Confinement by zero-point motion across flat valleys

(a) A particle in four dimensions has H = −∇² + V with V = 2x²y² + x²z²/2 + 2x²u² (ħ²/2m = 1). E₀ is its lowest energy. V vanishes along every axis. Show that the spectrum is discrete all the same, and enclose E₀.
(b) As in (a), with V = 2x²y² + 2x²z² + 2x²u².
(c) As in (a), with V = 2x²y² + 18x²z² + 2x²u².

Bounds are rounded outwards (lower ones down, upper ones up), and the constant 1.018 is rounded down. Percentage gaps come from the rounded numbers as printed.

(a) Split each term 2kx²y² of V into equal halves. One borrows a share s of y's kinetic energy, with −s∂²/∂y² + kx²y² ≥ √(sk)|x|, and the other borrows likewise from x. What is left separates, and −μ∂²/∂x² + g|x| ≥ 1.018(μg²)^(1/3) by the first zero of Ai′. That operator has a discrete spectrum, so H has too.

Let x lend 4/25, y lend 16/25, z lend 9/25 and u lend 16/25 to each term that contains it. Then
  x: μ = 1 − 3(4/25) = 13/25, g = √((16/25)·1) + √((9/25)·(1/4)) + √((16/25)·1) = 4/5 + 3/10 + 4/5 = 19/10, μg² = 4693/2500
  y: μ = 1 − (16/25) = 9/25, g = √((4/25)·1) = 2/5, μg² = 36/625
  z: μ = 1 − (9/25) = 16/25, g = √((4/25)·(1/4)) = 1/5, μg² = 16/625
  u: μ = 1 − (16/25) = 9/25, g = √((4/25)·1) = 2/5, μg² = 36/625
so E₀ ≥ 1.018[(4693/2500)^(1/3) + (36/625)^(1/3) + (16/625)^(1/3) + (36/625)^(1/3)] > 2.34.

Upper bound. Let ψ² be Gaussian with variances (α, β, δ, ε) and mean 0, so that its kinetic energy is 1/(4α) + 1/(4β) + 1/(4δ) + 1/(4ε). Here ⟨V⟩ = 2αβ + αδ/2 + 2αε. With α = 1/4, β = 1/2, δ = 3/2 and ε = 1/2, E₀ ≤ (1 + 1/2 + 1/6 + 1/2) + (1/4 + 3/16 + 1/4) = 137/48 < 2.86.

So 2.34 ≤ E₀ ≤ 2.86, a gap of 18% of the upper bound.

(b) Let x lend 4/25, y lend 16/25, z lend 16/25 and u lend 9/25 to each term that contains it. Then
  x: μ = 1 − 3(4/25) = 13/25, g = √((16/25)·1) + √((16/25)·1) + √((9/25)·1) = 4/5 + 4/5 + 3/5 = 11/5, μg² = 1573/625
  y: μ = 1 − (16/25) = 9/25, g = √((4/25)·1) = 2/5, μg² = 36/625
  z: μ = 1 − (16/25) = 9/25, g = √((4/25)·1) = 2/5, μg² = 36/625
  u: μ = 1 − (9/25) = 16/25, g = √((4/25)·1) = 2/5, μg² = 64/625
so E₀ ≥ 1.018[(1573/625)^(1/3) + (36/625)^(1/3) + (36/625)^(1/3) + (64/625)^(1/3)] > 2.64.

Upper bound. Here ⟨V⟩ = 2αβ + 2αδ + 2αε. With α = 1/3, β = 2/3, δ = 2/3 and ε = 2/3, E₀ ≤ (3/4 + 3/8 + 3/8 + 3/8) + (4/9 + 4/9 + 4/9) = 77/24 < 3.21.

So 2.64 ≤ E₀ ≤ 3.21, a gap of 18% of the upper bound.

(c) Let x lend 4/25, y lend 9/25, z lend 16/25 and u lend 9/25 to each term that contains it. Then
  x: μ = 1 − 3(4/25) = 13/25, g = √((9/25)·1) + √((16/25)·9) + √((9/25)·1) = 3/5 + 12/5 + 3/5 = 18/5, μg² = 4212/625
  y: μ = 1 − (9/25) = 16/25, g = √((4/25)·1) = 2/5, μg² = 64/625
  z: μ = 1 − (16/25) = 9/25, g = √((4/25)·9) = 6/5, μg² = 324/625
  u: μ = 1 − (9/25) = 16/25, g = √((4/25)·1) = 2/5, μg² = 64/625
so E₀ ≥ 1.018[(4212/625)^(1/3) + (64/625)^(1/3) + (324/625)^(1/3) + (64/625)^(1/3)] > 3.69.

Upper bound. Here ⟨V⟩ = 2αβ + 18αδ + 2αε. With α = 1/6, β = 1, δ = 1/3 and ε = 1, E₀ ≤ (3/2 + 1/4 + 3/4 + 1/4) + (1/3 + 1 + 1/3) = 53/12 < 4.42.

So 3.69 ≤ E₀ ≤ 4.42, a gap of 17% of the upper bound.